Randomly cut springs in a harmonic fishbone chain: the zero-point energy

Atoms of mass 1 on the infinite fishbone chain (a backbone of A sites, each with two B sites hanging from it) have one displacement x each. An A site (1/3 of all) has 2 backbone bonds and 2 side bonds, and a B site has 1 side bond. A bond costs ½K(x_i − x_j)², with K = 1 (backbone) and 1 (side), and each site has a tether x². Independently, with probability 1/5, each backbone bond is removed.
Bound the quantum ground-state energy per atom, e, with ħ = 1.

Bounds and ranges, including those in percent, are rounded outwards (lower ends down, upper ends up). Gaps and other percentages come from the printed bounds.

Let ξ = 1 or 0 be the factor on a backbone bond's stiffness, so that ξ_k = ⟨ξᵏ⟩ = 0.8 for every k ≥ 1. With D the force-constant matrix in mass-weighted coordinates, e = ½ tr √D per atom. This is 0.972506 to 0.972507 if every ξ = 1, and 0.897055 to 0.897056 if every ξ = 0. It is jointly concave in the ξ's and, as a trace norm, jointly convex in their square roots. By Jensen's inequality, the uniform crystal with ξ = 0.8 gives e ≤ 0.9591, and that with ξ = 0.64 = ⟨√ξ⟩² gives e ≥ 0.9478. Raising one ξ lowers D^(−1/2), and with it the slope of e in any other, so e is also concave in the probability. Two pure domains thus give e ≥ 4/5 × 0.972506 + 1/5 × 0.897055 ≥ 0.9574.

At most μ₀ = 1 mode per atom can have ω > 0. The moments μ_k = tr Dᵏ per atom are sums over closed walks on the springs. Staying on one has the weight K(1/m_i + 1/m_j), and stepping to another at the same atom ±K/m (a tether is a spring with one end fixed). Using one backbone bond j times brings a factor ξ_j:
μ₁ = 10/3 + (2/3)ξ₁ = 58/15
μ₂ = 38/3 + (16/3)ξ₁ + (4/3)ξ₂ + (2/3)ξ₁² = 1382/75
μ₃ = 160/3 + 36ξ₁ + 16ξ₂ + 8ξ₁² + (8/3)ξ₃ + 4ξ₁ξ₂ = 7856/75
μ₄ = 722/3 + (688/3)ξ₁ + (416/3)ξ₂ + (208/3)ξ₁² + (128/3)ξ₃ + 64ξ₁ξ₂ + (16/3)ξ₄ + (32/3)ξ₁ξ₃ + 6ξ₂² + (4/3)ξ₁²ξ₂ = 251306/375

Now 2e sums ω over the modes, and μ_k sums ω²ᵏ. By Hölder's inequality, e ≤ ½√(μ₀μ₁) ≤ 0.9832 and e ≥ ½√(μ₁³/μ₂) ≥ 0.8856. Polynomials that are nonnegative for ω ≥ 0 and have no odd power beyond ω, summed over the modes, do better:
(ω − 1.5)²(ω − 2.5)²(ω² + 8ω + 19.75) = ω⁶ − 20.75ω⁴ + 238.1875ω² − 480ω + 277.734375 ≥ 0, so 960e ≤ 277.734375μ₀ + 238.1875μ₁ − 20.75μ₂ + μ₃, or e ≤ 0.9595.
ω(ω − 2)²(ω − 2.5)²(404ω³ + 3636ω² + 11821ω + 14580) = 404ω⁸ − 8682ω⁶ + 72845.25ω⁴ − 360575ω² + 364500ω ≥ 0, so 729000e ≥ 360575μ₁ − 72845.25μ₂ + 8682μ₃ − 404μ₄, or e ≥ 0.9473.

Such polynomials with n double roots need the moments up to μ_2n, and the best roots are Gauss nodes. The moments are exact, from an expansion in the fluctuations of ξ with the listed number of terms.
n | μ_2n/μ_(2n−1) | terms | e ≥ | e ≤ | gap/upper bound | seconds from n − 1 to n
2 | 6.40 | 47 | 0.9525 | 0.9588 | 0.66% | 0.002
3 | 7.17 | 150 | 0.95742 | 0.95803 | 0.064% | 0.003
4 | 7.50 | 396 | 0.957879 | 0.957968 | 0.0093% | 0.004
5 | 7.69 | 952 | 0.957958 | 0.957963 | 0.00052% | 0.006
In all, 0.957958 ≤ e ≤ 0.957963.

The random mixture lies 0.056% to 0.058% above two pure domains. At other probabilities, with n = 15:
probability | μ₁ | μ₂ | e ≥ | e ≤ | excess over domains
0.1 | 59/15 | 2881/150 | 0.965269 | 0.965270 | 0.031% to 0.033%
0.25 | 23/6 | 433/24 | 0.954283 | 0.954284 | 0.066% to 0.068%
0.5 | 11/3 | 97/6 | 0.935628 | 0.935629 | 0.090% to 0.091%
0.75 | 3.5 | 14.375 | 0.916550 | 0.916551 | 0.068% to 0.070%
0.9 | 3.4 | 13.34 | 0.904902 | 0.904903 | 0.033% to 0.034%